Ising model on the ABC-stacked kagome lattice, with J₁, J₂ and h

The infinite ABC-stacked kagome lattice has sites (3,0,0), (1,1,0), (0,1,1), repeated with periods (2,0,1), (0,2,−1) and (−2,2,1), with metric R² = x² + xy + y² + 4z². Each site has a spin σ = ±1, and H = Σ J σᵢσⱼ − Σ h σᵢ, counting each pair once, with couplings labelled by symmetry class.

class | R² | example | pairs per site
1 | 3 | (3,0,0) to (1,1,0) | 2
2 | 5 | (1,1,0) to (0,1,1) | 2

Bound the ground-state energy per site, E₀, for (J₁, J₂, h) = (2, −1, 3), (3, 2, 1) and (5, −1, 19).

With spatial averages M = ⟨σ⟩ and C = ⟨σᵢσⱼ⟩, the energy per site is E = 2J₁C₁ + 2J₂C₂ − hM. An inequality that holds in every state of a small cluster can be averaged over all the cluster's symmetry images. That makes it a linear constraint on these moments in any configuration, periodic or not. Below, a, b, c, … are the values on a cluster's sites, in order, and brackets give the classes of their pairs. Each step adds a constraint that the last optimum violates, and minimizes E again. The steps were picked from a wider search, with the final certificate known.

For (2, −1, 3), E = −3M + 4C₁ − 2C₂. Term by term, E ≥ −9 at the moments (M, C₁, C₂) = (1, −1, 1).
On the pair a (3,0,0), b (1,1,0) [in class 1], L₁ = ⟨(1−a)(1−b)⟩ = 1 − 2M + C₁ ≥ 0. It was −2 at the last optimum; now linear programming gives E ≥ −6 at (0, −1, 1).
On the triangle a (1,1,0), b (0,1,1), c (1,2,1) [bc in class 1; ab, ac in 2], ⟨(b+c−a)²⟩ = 3 + 2C₁ − 4C₂ ≥ 1, as the sum is odd, so L₂ = 1 + C₁ − 2C₂ ≥ 0. It was −2; now E ≥ −4 at (0, −1, 0).
On (2,−1,0), (3,0,0), (1,1,0) [all pairs in class 1], (a+b+c)² ≥ 1 gives L₃ = 1 + 3C₁ ≥ 0. It was −2; now E ≥ −3 at (1/3, −1/3, 1/3).
The certificate is E + 3 = (3/2)L₁ + L₂ + (1/2)L₃, in which no term is negative. From above, a search of periodic cells suggests σ = −1 only at (0,1,1), (1,0,2), with periods (2,2,0), (−2,4,0), (0,2,2) (6-site cell). Per cell 8 of 12 and 4 of 12 pairs are antiparallel, which matches the optimum, so E₀ = −3.
Relative to the ordering energy (a uniformly random configuration’s energy minus this one’s), 3, the gap went 200%, 100%, 33%, 0, and dropping one constraint reopens it to 67% (L₁), 44% (L₂) or 33% (L₃). For general couplings the multipliers are h/2 on L₁, −J₂ on L₂ and (4J₁ + 2J₂ − h)/6 on L₃. Varying J₂ alone, the proof holds for −5/2 ≤ J₂ ≤ 0. Below −5/2 the structure is beaten by σ = +1 everywhere, with moments (1, 1, 1). Above 0 it is beaten by σ = −1 only where y ≡ 0 mod 2 (3-site cell), with moments (1/3, −1/3, −1/3).

For (3, 2, 1), E = −M + 6C₁ + 4C₂. With L₁ to L₃, E ≥ −19/3 at (1/3, −1/3, −1).
On (1,1,0), (0,1,1) [in class 2], L₄ = ⟨(1−a)(1−b)⟩ = 1 − 2M + C₂ ≥ 0. It was −2/3; now E ≥ −6 at (0, −1/3, −1).
On the sites of L₂, (a+b+c)² ≥ 1 gives L₅ = 1 + C₁ + 2C₂ ≥ 0. It was −4/3; now E ≥ −11/3 at (1/3, −1/3, −1/3).
The certificate is E + 11/3 = (1/2)L₁ + (7/6)L₃ + 2L₅. Take σ = −1 only where y ≡ 0 mod 2 (3-site cell). Per cell 4 of 6 and 4 of 6 pairs are antiparallel, which matches the optimum, so E₀ = −11/3.
Relative to the ordering energy, 11/3, the gap went 73%, 64%, 0, and dropping one constraint reopens it to 64% (L₃) or 64% (L₅). Dropping just L₁ costs nothing. As C₂ = −1/3 − (1/6)L₃ + (1/2)L₅, any configuration within ε of E₀ has −1/3 − (1/7)ε ≤ C₂ ≤ −1/3 + (1/4)ε.

For (5, −1, 19), E = −19M + 10C₁ − 2C₂. With L₁ to L₅, E ≥ −11 at (1, 1, 1).
The certificate is E + 11 = (19/2)L₁ + (1/2)L₂ + (1 − C₂). Take σ = +1 everywhere. Per cell 0 of 6 and 0 of 6 pairs are antiparallel, which matches the optimum, so E₀ = −11.
Relative to the ordering energy, 11, dropping one constraint reopens the gap to 52% (L₁) or 6.1% (L₂). For general couplings the multipliers are h/2 on L₁, (4J₁ − h)/2 on L₂ and h − 4J₁ − 2J₂ on (1 − C₂). Varying h alone, the proof holds for 18 ≤ h ≤ 20. Below 18 the structure is beaten by σ = −1 only at (0,1,1), (1,0,2), with periods (2,2,0), (−2,4,0), (0,2,2) (6-site cell), with moments (1/3, −1/3, 1/3).

The searches whose results were kept took 0.4 s.